The head of the 2 ← 0 band of ²⁴Mg²⁰⁸Pb

For the ³Σ⁻ state of ²⁴Mg²⁰⁸Pb, with electron spin ignored, let ρ = r/(2.823 Å) > 0 be the scaled bond length and z = 1 − 1/ρ. At rotational quantum number J, in cm⁻¹,

H_J = 0.09836(−d²/dρ² + J(J + 1)/ρ²) + V, V = 102700z² − 168000z³ − 188000z⁴ − 437000z⁵ + 5200000z⁶.

The constant B = 0.09836 belongs to the reduced mass 21.505 u. V was fitted to CCSD(T)/def2-TZVPP energies from 2.53 to 3.39 Å (rms error 1 cm⁻¹ about its unrounded minimum) and made to keep a single well outside that range; the rounded numbers define H_J.

Its eigenvalues are E(v, J), v = 0, 1, …. The R branch has lines R(J) = E(2, J + 1) − E(0, J). Find a J at which they stop rising and turn back, and prove it. All claims are about this model, not about experiment.

Bounds, including derived ones, are rounded outwards (lower ones down, upper ones up). Widths come from the rounded bounds, not all of which are printed.

An uncertified grid solution has rotational constants B₀ = 0.097975 and B₂ = 0.096390. With m = J + 1 the lines are then near 392.72 + 0.194365m − 0.001585m², highest at J ≈ 60.3. The centrifugal term −4Dm³, with D = 0.09836²/102700 = 9.42×10⁻⁸, moves this to 59.0, and the grid's own lines peak at J = 58. A proof needs opposite signs for

R(58) − R(57) = E(2, 59) − E(2, 58) − E(0, 58) + E(0, 57),
R(59) − R(58) = E(2, 60) − E(2, 59) − E(0, 59) + E(0, 58).

Upper bounds alone decide neither. Sharp lower bounds up to v = 2 need a rough one on v = 3. Sturm's theorem gives V ≥ 63000(z − 0.0013)² − 1 on z < 1. This Kratzer potential has the exact levels 63000·0.9987²·(1 − g/n²) − 1, with g = 63000/0.09836 = 640504.270 and n = v + ½ + √(g + (J + ½)²). Hence E(3, 57) ≥ 863.5 (n = 805.878041), E(3, 58) ≥ 874.6 (n = 805.950322), E(3, 59) ≥ 885.9 (n = 806.023844) and E(3, 60) ≥ 897.4 (n = 806.098605).

At J = 59, the 3 functions ρ^(996.2 + k) exp(−986ρ), k = 0, 1, 2, have Ritz values θ = 445.744, 640.992, 833.153, rounded up. The residuals (H − θᵢ)φᵢ of the Ritz vectors have the Gram matrix

G ≈ [23.390, −9.7555, 3.0430; −9.7555, 91.309, −27.585; 3.0430, −27.585, 221.67].

The distances to 885.9 are d = 440.16, 244.91, 52.747. Lehmann's lower bounds are the eigenvalues of the matrix form of Temple's formula,

θᵢδᵢⱼ − Gᵢⱼ/√(dᵢdⱼ) ≈ [445.691, 0.030, −0.020; 0.030, 640.619, 0.243; −0.020, 0.243, 828.950],

namely E(0, 59) ≥ 445.690, E(1, 59) ≥ 640.618 and E(2, 59) ≥ 828.950.

The table's first two rows take their upper bounds from ρ^996.2 to ρ^998.2, times exp(−986ρ), and each later row adds one power at either end. Widths of enclosures are relative to 2B = 0.19672, the spacing of lines near the band's origin. Bounds that are not printed are kept to 7 decimals. Lehmann's times leave out optimizing the Kratzer potential and the exponents.

lower bounds | width of E(0, 59) | width of E(2, 59) | R(58) − R(57) | R(59) − R(58) | time
Kratzer | 12000% | 51500% | [−125, 125] | [−125, 125] | 200 ms
Lehmann, 3 functions | 27% | 2140% | [−4.3, 4.3] | [−4.3, 4.3] | 20 ms
Lehmann, 5 functions | 0.031% | 2070% | [−4.1, 4.1] | [−4.1, 4.1] | 30 ms
Lehmann, 7 functions | 0.00066% | 6.5% | [−0.011, 0.015] | [−0.015, 0.012] | 30 ms
Lehmann, 9 functions | 0.00010% | 0.42% | [0.0013, 0.0030] | [−0.0022, −0.0004] | 40 ms
Lehmann, 11 functions | 5.1×10⁻⁵% | 0.015% | [0.002173, 0.002232] | [−0.001283, −0.001223] | 40 ms
Lehmann, 13 functions | 5.1×10⁻⁵% | 0.00020% | [0.0022022, 0.0022033] | [−0.0012531, −0.0012520] | 50 ms

Both signs are first decided with 9 functions. The last row gives

J | E(0, J) | E(2, J + 1) | R(J)
57 | [422.9313996, 422.9313997] | [821.4744881, 821.4744886] | [398.5430884, 398.5430890]
58 | [434.2221402, 434.2221403] | [832.7674315, 832.7674319] | [398.5452912, 398.5452917]
59 | [445.7049064, 445.7049065] | [844.2489451, 844.2489456] | [398.5440386, 398.5440392]

So the R branch of ²⁴Mg²⁰⁸Pb turns back at J = 58, about 5.83 cm⁻¹ above the band's origin. The rigid estimate 60.3 is 2 lines too late, and the corrected one, 59.0, is 1 line too late.

Gaps and ratios use the printed bounds unless stated. Intermediate decimals and uncertified values are each rounded from full precision, but the formula for the lines and both estimates of J use the printed constants.